The mean radius and mean inverse radius of a quark pair in the Cornell potential, for l = 3

One particle moves in the 3D continuum with H = −½∇² + V, where V = −2/r + r. Its lowest state with angular momentum l = 3 is ψ, with energy E₀. Enclose the mean radius ⟨r⟩ and the mean inverse radius ⟨1/r⟩, using trial functions that are r³ exp(−κr) times a polynomial of n terms. Bounds are rounded outwards. Widths are taken from the printed bounds; other table entries, intermediate steps and diagnostics use unrounded values.

The bound τ is rounded up, except where it multiplies another number. The table's energies E are rounded up too.

As r is convex in 1/r, it lies above its tangent at r = 8/3, 16/3 − 64/(9r). So V ≥ 16/3 − 82/(9r), and the second l = 3 level is at least β = 16/3 − (82/9)²/50 = 7438/2025 ≈ 3.673.

Take the radial trial function φ = g = r³ exp(−7r/4). Averages over the density g²r² are [rᵏ] = (k + 8)!/(40320×(7/2)ᵏ). Hφ = hg, with h = 5/r − 49/32 + r. So E = [h] = 35/16 − 49/32 + 18/7 = 723/224 ≈ 3.2277, and [h²] = 175/32 − 1715/256 + 12641/1024 − 63/8 + 360/49 = 531173/50176 ≈ 10.5862, which before rounding leaves the variance σ² ≈ 0.16829. By Temple and Eckart, φ's angle to ψ has tan θ ≤ τ = σ/(β − E) = 0.41023/0.44541 ≈ 0.92102.

A small angle alone does not bound an unbounded A. But expanding ⟨ψ|A|φ⟩ about either state shows that their means differ by at most τ(Δ + Δ_ψ), where Δ and Δ_ψ are the standard deviations of A in φ and ψ. For A = r, φ has ⟨A⟩ = 18/7 ≈ 2.571 and ⟨A²⟩ = 360/49, so Δ = 0.8571. The gap limits ψ's spread: Aψ's excited part has the energy ½⟨A′²⟩, so Δ_ψ² ≤ ⟨A′²⟩/(2(β − E)) ≤ 1.060². So ⟨A⟩ ≤ 2.571 + 0.9210×(0.8571 + 1.060) ≈ 4.337. From below, A ≥ 0 is enough (Weinhold): ⟨A⟩ ≥ ⟨ψ|A|φ⟩²/2.571 ≥ (2.571 − 0.9210×0.8571)²/(2.571(1 + τ²)) ≈ 0.6681.

For A = 1/r, φ has ⟨A⟩ = 7/16 = 0.4375 and ⟨A²⟩ = 7/32, so Δ = 0.1654. For l = 3, the kinetic energy T obeys T/2 − 2/r ≥ −1/4, so T ≤ 2(H + 1/4), and Hardy's 1/r² ≤ 8T/49 gives Δ_ψ² ≤ 1.136 − ⟨A⟩² ≤ 1.061², with the lower bound found next. So ⟨A⟩ ≤ 0.4375 + 0.9210×(0.1654 + 1.061) ≈ 1.57. From below, A ≥ 0 is enough (Weinhold): ⟨A⟩ ≥ ⟨ψ|A|φ⟩²/0.4375 ≥ (0.4375 − 0.9210×0.1654)²/(0.4375(1 + τ²)) ≈ 0.1005.

Each row takes the round κ with the least τ, in a range set by a numerical estimate of ⟨r⟩, with round coefficients up to n = 2 and Ritz vectors beyond, all evaluated in exact rationals. The times leave out the search:
n | κ | ms | E | σ | τ | ⟨r⟩ in φ | in ψ | ⟨1/r⟩ in φ | in ψ
1 | 7/4 | 0.3 | 3.22768 | 0.410 | 0.922 | 2.571 | [0.66, 4.34] | 0.4375 | [0.10, 1.57]
2 | 9/4 | 0.4 | 3.17476 | 0.185 | 0.373 | 2.465 | [1.71, 3.12] | 0.4453 | [0.301, 0.878]
3 | 8/3 | 1 | 3.16341 | 0.0948 | 0.187 | 2.429 | [2.10, 2.75] | 0.4476 | [0.383, 0.657]
4 | 7/3 | 1 | 3.16026 | 0.0479 | 0.0935 | 2.409 | [2.26, 2.57] | 0.4490 | [0.420, 0.553]
6 | 3 | 3 | 3.15979 | 0.00755 | 0.0148 | 2.406 | [2.386, 2.431] | 0.4492 | [0.445, 0.466]
8 | 3 | 5 | 3.15978 | 0.00121 | 0.00237 | 2.4060 | [2.4029, 2.4099] | 0.4492 | [0.4485, 0.4519]
12 | 7/2 | 7 | 3.15978 | 2.48×10⁻⁵ | 4.83×10⁻⁵ | 2.40602 | [2.40595, 2.40610] | 0.449249 | [0.449235, 0.449302]

The last intervals are 0.0062% and 0.015% of their middles wide. Finite differences (uncertified) give ⟨r⟩ = 2.406 and ⟨1/r⟩ = 0.4492, and the rest of the spectrum from 4.29, so β keeps 45% of the gap. The worked φ's true tan θ is 0.19, against 0.93. For ⟨r⟩, the true Δ_ψ is 0.644, against the last row's bound of 0.987.